Which of P, Q, G, T1 and T2 are needed: one Ge–C σ bond and three Ge–H σ bonds of methylgermane with its Ge–H8 bond stretched to 3.15 Å

Methylgermane (CH₆Ge, SMILES C[GeH3]), with its Ge–H8 bond stretched from 1.49 to 3.15 Å. Bond lengths in Å: C–Ge 1.96; Ge–H6, Ge–H7 1.49. We keep 8 electrons in 8 atom-centred combinations of RHF/def2-SVP orbitals, and freeze the other 36. They are 1 = sp(C→Ge), 2 = sp(Ge→C), 3 = sp(Ge→H6), 4 = s(H6), 5 = sp(Ge→H7), 6 = s(H7), 7 = sp(Ge→H8), 8 = s(H8).

H = Σ h_pq E_pq + ½ Σ (pq|rs)(E_pq E_rs − δ_qr E_ps), where E_pq = a_p†a_q + b_p†b_q, and a and b annihilate up and down electrons. Our bounds are for this finite model, defined by these rounded integrals, with h_pq = h_qp, (pq|rs) = (qp|rs) = (rs|pq) and all others zero. Repulsion integrals under 8 were replaced by their mean field. All energies are in millihartree.
h11 = −2236, h22 = −2388, h33 = −2376, h44 = −2242, h55 = −2376, h66 = −2242, h77 = −2224, h88 = −1598, h12 = −315, h13 = −20, h14 = −8, h15 = −20, h16 = −8, h17 = 14, h23 = −120, h24 = −4, h25 = −120, h26 = −4, h27 = −36, h28 = 3, h34 = −328, h35 = −134, h36 = −15, h37 = −57, h38 = 3, h45 = −15, h46 = −11, h47 = 25, h48 = −4, h56 = −328, h57 = −57, h58 = 3, h67 = 25, h68 = −4, h78 = 18
(11|11) = 741, (11|22) = 380, (11|33) = 264, (11|44) = 203, (11|55) = 264, (11|66) = 203, (11|77) = 250, (11|88) = 135, (22|22) = 460, (22|33) = 369, (22|44) = 274, (22|55) = 369, (22|66) = 274, (22|77) = 340, (22|88) = 164, (33|33) = 464, (33|44) = 393, (33|55) = 373, (33|66) = 277, (33|77) = 344, (33|88) = 165, (44|44) = 786, (44|55) = 277, (44|66) = 212, (44|77) = 260, (44|88) = 139, (55|55) = 464, (55|66) = 393, (55|77) = 344, (55|88) = 165, (66|66) = 786, (66|77) = 260, (66|88) = 139, (77|77) = 384, (77|88) = 216, (88|88) = 583
(12|12) = 15, (23|23) = 42, (25|25) = 42, (27|27) = 35, (34|34) = 13, (35|35) = 44, (37|37) = 39, (56|56) = 13, (57|57) = 39
(11|12) = 12, (11|13) = −17, (11|15) = −17, (11|17) = −15, (11|23) = 24, (11|25) = 24, (11|35) = −18, (11|37) = −14, (11|57) = −14, (11|78) = −10, (22|12) = 32, (22|23) = 27, (22|25) = 27, (22|27) = 15, (22|35) = −9, (22|78) = −12, (33|23) = 27, (33|25) = −12, (33|27) = −8, (33|34) = 23, (33|35) = 30, (33|37) = 17, (33|78) = −12, (44|23) = 21, (44|24) = −22, (44|25) = −19, (44|27) = −15, (44|34) = 18, (44|35) = 27, (44|45) = −21, (44|47) = −22, (44|57) = −15, (44|78) = −8, (55|23) = −12, (55|25) = 27, (55|27) = −8, (55|35) = 30, (55|56) = 23, (55|57) = 17, (55|78) = −12, (66|23) = −19, (66|25) = 21, (66|26) = −22, (66|27) = −15, (66|35) = 27, (66|36) = −21, (66|37) = −15, (66|56) = 18, (66|67) = −22, (66|78) = −8, (77|27) = 20, (77|37) = 23, (77|57) = 23, (88|27) = 10, (88|37) = 13, (88|57) = 13, (88|78) = −10
(23|25) = −8, (23|35) = −10, (23|57) = −18, (25|35) = −10, (25|37) = −18, (27|35) = −18

We want the energy E of the lowest singlet to within 5. In which order should the standard conditions be added, and which make others redundant? The variational 2-RDM (two-electron reduced density matrix) lower bound, or bootstrap, is a semidefinite program. Its unknowns are the one- and two-body moments (expectation values), and it minimizes ⟨H⟩ under conditions that the true state meets. The moments that it finds, the minimizer, need not be those of any state. They can be taken real, and averaged over spin rotations. They obey the sum rules ⟨N⟩ = 8, ⟨E_pq N⟩ = 8⟨E_pq⟩ and ⟨S²⟩ = 0, with ⟨b_p†a_q S₊⟩ = 0 since S₊ = Σ a_p†b_p annihilates a singlet. The usual conditions are ⟨O†O⟩ ≥ 0 for every O that removes two electrons (the P condition), adds two (Q) or moves one (G), and each splits into a singlet and a triplet block by the spin of O. We start with Q alone. We leave aside doublet T2, which is by far the largest block. At each step we try several further conditions, and keep the cheapest that meets the target, or else the cheapest that gains at least three quarters as much as the best.

For orbital 1, say, α1 = a1†a1, β1 = b1†b1, α1′ = 1 − α1, n1 = E11, q1 = n1 − 1, S1 is its spin, and s1 projects on single occupation. A configuration lists the number of electrons in each orbital. The upper bound comes from a trial state, here the lowest singlet eigenvector, at −11923.005. Its main configurations, with their weights rounded down, are 11111111 16.0%, 20111111 8.6%, 11021111 6.9%, 11110211 6.9%, 11112011 4.3%, 11201111 4.3%. Numbers are computed in floating point unless they are called proved. Proved bounds are rounded outwards. Unproved energies and gains can be off by 1 in their last digit, as we round them so that they add up. Working uses the printed numbers, an expectation value given without working uses the unrounded moments, and a 0 may be a small number rounded.

Step 1. Q alone gives −13854.880, which leaves a gap of 1931.875. We show a few of the moments, rounded, in units of 10⁻³. We mostly pick ones that differ a lot from the trial state's, or that a test below depends on.
moment | meaning | trial state | minimizer
q6 | excess electrons in s(H7) | 97 | −1140
s4 | s(H6) singly occupied | 589 | 2129
q4q6 | excess electrons in s(H6) times excess electrons in s(H7) | 8 | 3615
E43 | an electron from sp(Ge→H6) to s(H6) | 960 | 1576
E65 | an electron from sp(Ge→H7) to s(H7) | 960 | 1576
E43q6 | an electron from sp(Ge→H6) to s(H6), times excess electrons in s(H7) | 93 | −4176
E65n6 | an electron from sp(Ge→H7) to s(H7), times electrons in s(H7) | 538 | 1546
Against the trial state, the minimizer changes the terms of H that move no electrons by −1116.90. Among the others, it saves most on moving an electron from sp(Ge→H6) to s(H6) (−317.81), then an electron from sp(Ge→H7) to s(H7) (−317.81), then an electron from sp(Ge→H6) to sp(Ge→H7) (−125.22).

To find the numbered tests, we scan thousands of simple inequalities at the minimizer, and pick a few that it breaks, favouring short ones with a large estimated gain.

(1) This tests the amplitude for moving an electron from sp(Ge→H6) to s(H6) with the G operators u = b6†a3 and v = b6†a4.
⟨u†u⟩ = ⟨α3β6′⟩ = ⟨α3 − α3β6⟩ = 391 − 719 = −328, which is already impossible
⟨v†v⟩ = ⟨α4β6′⟩ = ⟨α4 − α4β6⟩ = −70 − 806 = −876, which is already impossible
⟨u†v⟩ = ⟨a4†a3 − a4†a3β6⟩ = 788 − (−859) = 1647
For O = u − v, ⟨O†O⟩ = −328 + (−876) − 2(1647) = −4498, which is impossible. The trial state gives 19.8.

(2) This tests the amplitude for moving an electron from sp(Ge→H7) to s(H7) with the P operators u = a5b6 and v = a6b6.
⟨u†u⟩ = ⟨α5β6⟩ = −622, which is already impossible
⟨v†v⟩ = ⟨α6β6⟩ = −1134, which is already impossible
⟨u†v⟩ = ⟨a6†a5β6⟩ = 773
For O = u − v, ⟨O†O⟩ = −622 + (−1134) − 2(773) = −3302, which is impossible. The trial state gives 10.2.

Erdahl's T1 condition is ⟨O†O + OO†⟩ ≥ 0 for any sum O of products of three annihilators. The three-body terms cancel. T2 is like T1, but for products of a creator followed by two annihilators. Doublet or quartet limits O to that spin.
A condition's cost is its number of Lagrange multipliers: one for an equation or inequality, and r(r + 1)/2 for each spin block with r rows, which makes 6304 for P, Q and G. Its least eigenvalue is that of its matrix at the current minimizer, in the moments' units, with a row for each distinct product of operators. Its gain is the rise in the bound when we add it and solve again.
condition | cost | least eigenvalue | gain
singlet P | 666 | −2747 | 1722.742
triplet P | 406 | −995 | 1061.082
singlet G | 2080 | −10795 | 1901.743
triplet G | 2080 | −5483 | 1779.829
doublet T1 | 14196 | −2775 | 1906.646
quartet T1 | 1596 | −1000 | 1061.892
quartet T2 | 25200 | −5495 | 1875.981
We keep singlet P, and the gap falls to 209.133.

Step 2.
moment | meaning | trial state | minimizer
q7 | excess electrons in sp(Ge→H8) | −103 | 221
q2q3 | excess electrons in sp(Ge→C) times excess electrons in sp(Ge→H6) | 7 | −572
q2q8 | excess electrons in sp(Ge→C) times excess electrons in s(H8) | −10 | 834
q4q8 | excess electrons in s(H6) times excess electrons in s(H8) | 3 | −403
E53 | an electron from sp(Ge→H6) to sp(Ge→H7) | 92 | 108

(3) This tests the amplitude for moving an electron from sp(C→Ge) to s(H6) with the T1 operators u = a1a8b8, v = a4a8b8 and w = a6a8b8, writing (u,v) for ⟨u†v + vu†⟩.
(u,u) = ⟨α1α8β8 + α1′α8′β8′⟩ = ⟨1 − α1 − α8 − β8 + α1α8 + α1β8 + α8β8⟩ = 1000 − 561 − 541 − 541 + 193 + 214 + 91 = −145, which is already impossible
(v,v) = ⟨α4α8β8 + α4′α8′β8′⟩ = ⟨1 − α4 − α8 − β8 + α4α8 + α4β8 + α8β8⟩ = 1000 − 521 − 541 − 541 + 160 + 201 + 91 = −151, which is already impossible
(w,w) = ⟨α6α8β8 + α6′α8′β8′⟩ = ⟨1 − α6 − α8 − β8 + α6α8 + α6β8 + α8β8⟩ = 1000 − 521 − 541 − 541 + 160 + 201 + 91 = −151, which is already impossible
(u,v) = ⟨−a4†a1 + a4†a1α8 + a4†a1β8⟩ = −(−28) + (−81) + (−44) = −97
(u,w) = ⟨−a6†a1 + a6†a1α8 + a6†a1β8⟩ = −(−28) + (−81) + (−44) = −97
(v,w) = ⟨−a6†a4 + a6†a4α8 + a6†a4β8⟩ = −(−15) + (−50) + (−41) = −76
For O = u + v + w, (O,O) = −145 + (−151) + (−151) + 2(−97) + 2(−97) + 2(−76) = −987, which is impossible. The trial state gives 162.

(4) This tests the amplitude for moving an electron from sp(Ge→H6) to sp(Ge→H7) with the P operators u = a2a3, v = a2a5 and w = a3a5.
⟨u†u⟩ = ⟨α2α3⟩ = −15, which is already impossible
⟨v†v⟩ = ⟨α2α5⟩ = −15, which is already impossible
⟨w†w⟩ = ⟨α3α5⟩ = 56
⟨u†v⟩ = ⟨a5†a3α2⟩ = 147
⟨u†w⟩ = ⟨−a5†a2α3⟩ = −130
⟨v†w⟩ = ⟨a3†a2α5⟩ = 130
For O = u − v + w, ⟨O†O⟩ = −15 + (−15) + 56 − 2(147) + 2(−130) − 2(130) = −788, which is impossible. The trial state gives 482.

condition | cost | least eigenvalue | gain
triplet P | 406 | −882 | 140.940
singlet G | 2080 | −2331 | 186.182
triplet G | 2080 | −769 | 158.241
doublet T1 | 14196 | −907 | 201.063
quartet T1 | 1596 | −922 | 157.355
quartet T2 | 25200 | −1384 | 202.284
We keep quartet T1, and the gap falls to 51.778.

Step 3.
moment | meaning | trial state | minimizer
q2q8 | excess electrons in sp(Ge→C) times excess electrons in s(H8) | −10 | 245
q3q7 | excess electrons in sp(Ge→H6) times excess electrons in sp(Ge→H8) | −2 | −229
q3q8 | excess electrons in sp(Ge→H6) times excess electrons in s(H8) | −3 | 241
q4q8 | excess electrons in s(H6) times excess electrons in s(H8) | 3 | −233
E73 | an electron from sp(Ge→H6) to sp(Ge→H8) | 100 | 96

(5) This tests the amplitude for moving two electrons from sp(Ge→H6) and sp(Ge→H8) to s(H6) and s(H8) with the T1 operators u = a4a8b8 and v = a3b7a8.
(u,u) = ⟨α4α8β8 + α4′α8′β8′⟩ = ⟨1 − α4 − α8 − β8 + α4α8 + α4β8 + α8β8⟩ = 1000 − 545 − 535 − 535 + 233 + 231 + 89 = −62, which is already impossible
(v,v) = ⟨α3β7α8 + α3′β7′α8′⟩ = ⟨1 − α3 − β7 − α8 + α3β7 + α3α8 + β7α8⟩ = 1000 − 461 − 450 − 535 + 144 + 301 + 411 = 410
(u,v) = ⟨−a4†b8†b7a3⟩ = −107
For O = 3u + v, (O,O) = 9(−62) + 410 + 6(−107) = −790, which is impossible. The trial state gives 136.

(6) This tests the amplitude for moving two electrons from sp(Ge→H6) and sp(Ge→H8) to s(H6) and s(H8) with the T2 operators u = b3†a8b8 and v = b4†b7a8.
(u,u) = ⟨β3′α8β8 + β3α8′β8′⟩ = ⟨β3 − β3α8 − β3β8 + α8β8⟩ = 461 − 316 − 301 + 89 = −67, which is already impossible
(v,v) = ⟨β4′β7α8 + β4β7′α8′⟩ = ⟨β4 − β4β7 − β4α8 + β7α8⟩ = 545 − 295 − 231 + 411 = 430
(u,v) = ⟨b4†b8†b7b3⟩ = 114
For O = 3u − v, (O,O) = 9(−67) + 430 − 6(114) = −857, which is impossible. The trial state gives 141.

condition | cost | least eigenvalue | gain
triplet P | 406 | −2.5 | 0.365
singlet G | 2080 | −293 | 33.878
triplet G | 2080 | −39 | 18.015
doublet T1 | 14196 | −112 | 43.708
quartet T2 | 25200 | −104 | 44.980
The last addition has cut the gain of triplet P from 140.940 to 0.365. We keep singlet G, and the gap falls to 17.900.

Step 4. The unit is now 10⁻⁴.
moment | meaning | trial state | minimizer
S1·S4 | spin correlation of sp(C→Ge) and s(H6) | 25 | 324
S1·S6 | spin correlation of sp(C→Ge) and s(H7) | 25 | 324
S5·S6 | spin correlation of sp(Ge→H7) and s(H7) | −4249 | −4435
E21² | a pair from sp(C→Ge) to sp(Ge→C) | 3742 | 3522
E56E87 | electrons from s(H7) to sp(Ge→H7) and from sp(Ge→H8) to s(H8) | 5816 | 6175
Against the trial state, the minimizer changes the terms of H that move no electrons by −27.72. Among the others, it saves most on moving a pair from sp(C→Ge) to sp(Ge→C) (−0.33), then two electrons from sp(Ge→H6) and sp(Ge→H7) to sp(Ge→C) and sp(Ge→H8) (−0.29), then two electrons from sp(Ge→C) and sp(Ge→H6) to sp(Ge→H7) and sp(Ge→H8) (−0.28).

(7) This tests the amplitude for moving two electrons from sp(Ge→H6) and sp(Ge→H7) to s(H6) and s(H7) with the T2 operators u = b5†a5a6, v = b1†a2a5 and w = b4†a3a5.
(u,u) = ⟨α5β5′α6 + α5′β5α6′⟩ = ⟨β5 − α5β5 + α5α6 − β5α6⟩ = 4582 − 1618 + 96 − 3052 = 8
(v,v) = ⟨β1′α2α5 + β1α2′α5′⟩ = ⟨β1 − β1α2 − β1α5 + α2α5⟩ = 5867 − 2969 − 2813 + 1993 = 2078
(w,w) = ⟨α3β4′α5 + α3′β4α5′⟩ = ⟨β4 − α3β4 + α3α5 − β4α5⟩ = 5463 − 3052 + 2199 − 2634 = 1976
(u,v) = ⟨a6†b1†b5a2⟩ = −270
(u,w) = ⟨a6†b4†b5a3⟩ = −273
(v,w) = ⟨−a2†b4†b1a3⟩ = −234
For O = 8u + v + w, (O,O) = 64(8) + 2078 + 1976 + 16(−270) + 16(−273) + 2(−234) = −4590, which is impossible. The trial state gives 6944.

(8) This tests the amplitude for moving two electrons from s(H7) and sp(Ge→H8) to sp(Ge→H7) and s(H8) with the T1 operators u = a5a8b8, v = a6b7a8 and w = a5b7a8.
(u,u) = ⟨α5α8β8 + α5′α8′β8′⟩ = ⟨1 − α5 − α8 − β8 + α5α8 + α5β8 + α8β8⟩ = 585
(v,v) = ⟨α6β7α8 + α6′β7′α8′⟩ = ⟨1 − α6 − β7 − α8 + α6β7 + α6α8 + β7α8⟩ = 4581
(w,w) = ⟨α5β7α8 + α5′β7′α8′⟩ = ⟨1 − α5 − β7 − α8 + α5β7 + α5α8 + β7α8⟩ = 3981
(u,v) = ⟨−a5†b8†b7a6⟩ = −1644
(u,w) = ⟨b8†b7 − b8†b7α5 − b8†b7α8⟩ = −431
(v,w) = ⟨−a6†a5 + a6†a5β7 + a6†a5α8⟩ = −77
For O = 9u + 3v + w, (O,O) = 81(585) + 9(4581) + 3981 + 54(−1644) + 18(−431) + 6(−77) = −4401, which is impossible. The trial state gives 2912.

condition | cost | least eigenvalue | gain
triplet P | 406 | −5.9 | 0.284
triplet G | 2080 | −633 | 7.423
doublet T1 | 14196 | −232 | 14.085
quartet T2 | 25200 | −619 | 13.693
We keep doublet T1, and the gap falls to 3.815.

That meets the target. Have later blocks made earlier ones redundant? We try without each, as long as one of P, Q and G stays whole to keep the moments bounded.
without | cost saved | gap
singlet P | 666 | 4.874
quartet T1 | 1596 | 3.815
singlet G | 2080 | 8.070
doublet T1 | 14196 | 17.900
We drop quartet T1, the most costly that the target can spare.

without | cost saved | gap
singlet P | 666 | 4.878
singlet G | 2080 | 8.070
doublet T1 | 14196 | 22.951
We drop singlet P.

without | cost saved | gap
singlet G | 2080 | 25.229
doublet T1 | 14196 | 30.132
The target needs each of these.

T2′ extends T2 by letting each of its two squares add its own single annihilators, on any of the same orbitals, to O.
We are left with singlet Q, triplet Q, singlet G and doublet T1, which cost 17348 and leave 4.878. For comparison, P, Q and G leave 12.007, and all nine blocks leave 2.332. Adding all of T2′ to those, at a cost of 164856, would leave 0.174.

For the conditions that we kept, the Lagrange multipliers write H as a constant plus terms with nonnegative expectation values (a sum-of-squares certificate, too long to print). Rounding them and the trial state, checking in exact arithmetic and rounding the result outwards proves −11927.883 ≤ E ≤ −11923.004.
Evaluating the certificate in the trial state shows where the remaining gap is, rounded so as to add up: 0.447 in singlet Q, 0.008 in triplet Q, 0.968 in singlet G and 3.455 in doublet T1.